32 bosons on Haldane's sphere at 2l = 15 with V₀ and V₂ repulsion

N = 32 bosons share the 16 orbitals of one Landau level on a sphere, a finite shell with l = 15/2. That is one flux quantum above the value 2l = (1/2) N − 2 of the Read–Rezayi ν = 2 state. With n_m the number of pairs of angular momentum 2l − m (m even), and Haldane's pseudopotentials V_m as coefficients,
H = n₀ + 0.1 n₂.
Bound the ground-state energy E.

Bounds are rounded outwards (lower ones down, upper ones up), and the certificate's constant down. Gaps come from the printed numbers.

The 8 numbers n_m ≥ 0 sum to 496. Spread evenly over the pair states they give 122.91, the mean energy of all 7.5×10¹¹ states. The occupations 4 0 0 0 12 0 0 0 0 0 0 12 0 0 0 4 of the L_z orbitals give E ≤ 81.58. An unrestricted condensate (0.3 s) gives E ≤ 86.23. Gaps to the best upper bound are given as shares of the 41.33 gained below that mean.

Minimizing ⟨H⟩ over mean n_m, under conditions that every state obeys, bounds E from below. The rank-k density multipole has the square G_k = 32 + 2 Σ R_k(m) n_m ≥ 0, where the 6j symbol in R_k(m) = 16(−1)^m{15/2 15/2 15−m; 15/2 15/2 k} makes it a polynomial in x = (15 − m)(16 − m)/127.5 − 1: R₁ = x, R₂ = (255 x² + 2 x − 85)/168.
The G_k with k ≤ 1 leave the bound at the trivial 0.
With G₁ and G₂ alone, the minimum 22.12 has n₂ ≈ 221.27, n₄ ≈ 156.77 and n₁₄ ≈ 117.97, where R₂ ≈ −0.224, −0.504, 0.953 and G₁ = G₂ = 0. Dually, with rounded multipliers, every V_m ≥ 0.0539 + 0.1700 R₁ + 0.1190 R₂, and Σ R_k n_m ≥ −16, so E ≥ 496·0.0539 − 16·0.2890 ≥ 22.11.
With G₁, …, G₃ alone, the minimum 54.36 has n₀ ≈ 31.27, n₂ ≈ 230.94, n₈ ≈ 178.83 and n₁₀ ≈ 54.96, where R₃ ≈ 0.470, −0.464, 0.414, 0.045 and G₁ = G₂ = G₃ = 0. Dually, again with rounded multipliers, every V_m ≥ 0.1483 + 0.4433 R₁ + 0.4774 R₂ + 0.2827 R₃, so E ≥ 496·0.1483 − 16·1.2034 ≥ 54.30.
With G₁, …, G₄ alone, the minimum 65.06 has n₀ ≈ 46.72, n₂ ≈ 183.45, n₆ ≈ 120.49, n₈ ≈ 101.18 and n₁₄ ≈ 44.15, where R₄ ≈ 0.282, −0.237, 0.119, −0.368, 0.843 and G₁ = G₂ = G₃ = G₄ = 0.
With G₁, …, G₅ alone, the minimum 65.69 has n₀ ≈ 47.80, n₂ ≈ 178.88, n₆ ≈ 149.96, n₈ ≈ 49.39, n₁₀ ≈ 3.82 and n₁₂ ≈ 66.14, where R₅ ≈ 0.148, 0.148, −0.364, 0.009, 0.437, 0.045 and G₁ = G₂ = G₃ = G₄ = G₅ = 0.
Each row gives the bound, and the multipole that its minimum violates most, both from unrounded n_m.
conditions | E ≥ | gap | worst multipole | time
G_k, k ≤ 1 | 0.00 | 197% | G₂ = −442 | <1 ms
G_k, k ≤ 2 | 22.12 | 144% | G₃ = −411 | <1 ms
G_k, k ≤ 3 | 54.36 | 66% | G₄ = −230 | <1 ms
G_k, k ≤ 4 | 65.06 | 40% | G₅ = −53 | <1 ms
G_k, k ≤ 5 | 65.69 | 38% | all ≥ 0 | <1 ms

A rounded certificate for the full linear program subtracts
0.2066 G₁ + 0.214 G₂ + 0.1404 G₃ + 0.0582 G₄ + 0.0127 G₅
from H, leaving the constant −20.22080 and pair energies ≥ 0.17313. So E ≥ 496·0.17313 − 20.22080 ≥ 65.65. The best trial state's excess of 15.93 over that sits, by unrounded values, in G₂ (37%), G₁ (26%), G₃ (21%), G₄ (12%) and G₅ (3%), with the other 1% in smaller terms. The unrounded certificate, which isn't printed, proves the stronger 65.69.

In all, 65.69 ≤ E ≤ 81.58, with the lower bound from the unrounded certificate.

The mean n_m at each optimum, and the structure factor from all the unrounded n_m (uncertified):
m | x | spread evenly | linear program | best trial
0 | 0.88 | 113.06 | 47.80 | 67.05
2 | 0.43 | 98.47 | 178.88 | 145.26
4 | 0.04 | 83.88 | 0 | 50.66
6 | −0.29 | 69.29 | 149.96 | 89.51
8 | −0.56 | 54.71 | 49.39 | 74.68
10 | −0.76 | 40.12 | 3.82 | 20.71
12 | −0.91 | 25.53 | 66.14 | 32.47
14 | −0.98 | 10.94 | 0 | 15.67
G_k/32 for k = 1, …, 12, linear program: 0, 0, 0, 0, 0, 5.52, 9.13, 1.04, 1.94, 0.62, 3.28, 5.81.
Best trial: 0.64, 0.87, 0.73, 0.99, 1.34, 5.20, 4.45, 2.76, 2.99, 1.87, 2.42, 3.90.

Adding ⟨H⟩ ≤ 81.58 and extremizing each quantity proves that every ground state has 47.80 ≤ ⟨n₀⟩ ≤ 76.69, 48.91 ≤ ⟨n₂⟩ ≤ 194.96, ⟨G₆⟩ ≤ 311.48 and G₁ ≤ 76.9. As L(L + 1) = 63.75 G₁, its angular momentum is L ≤ 69, out of a possible 240.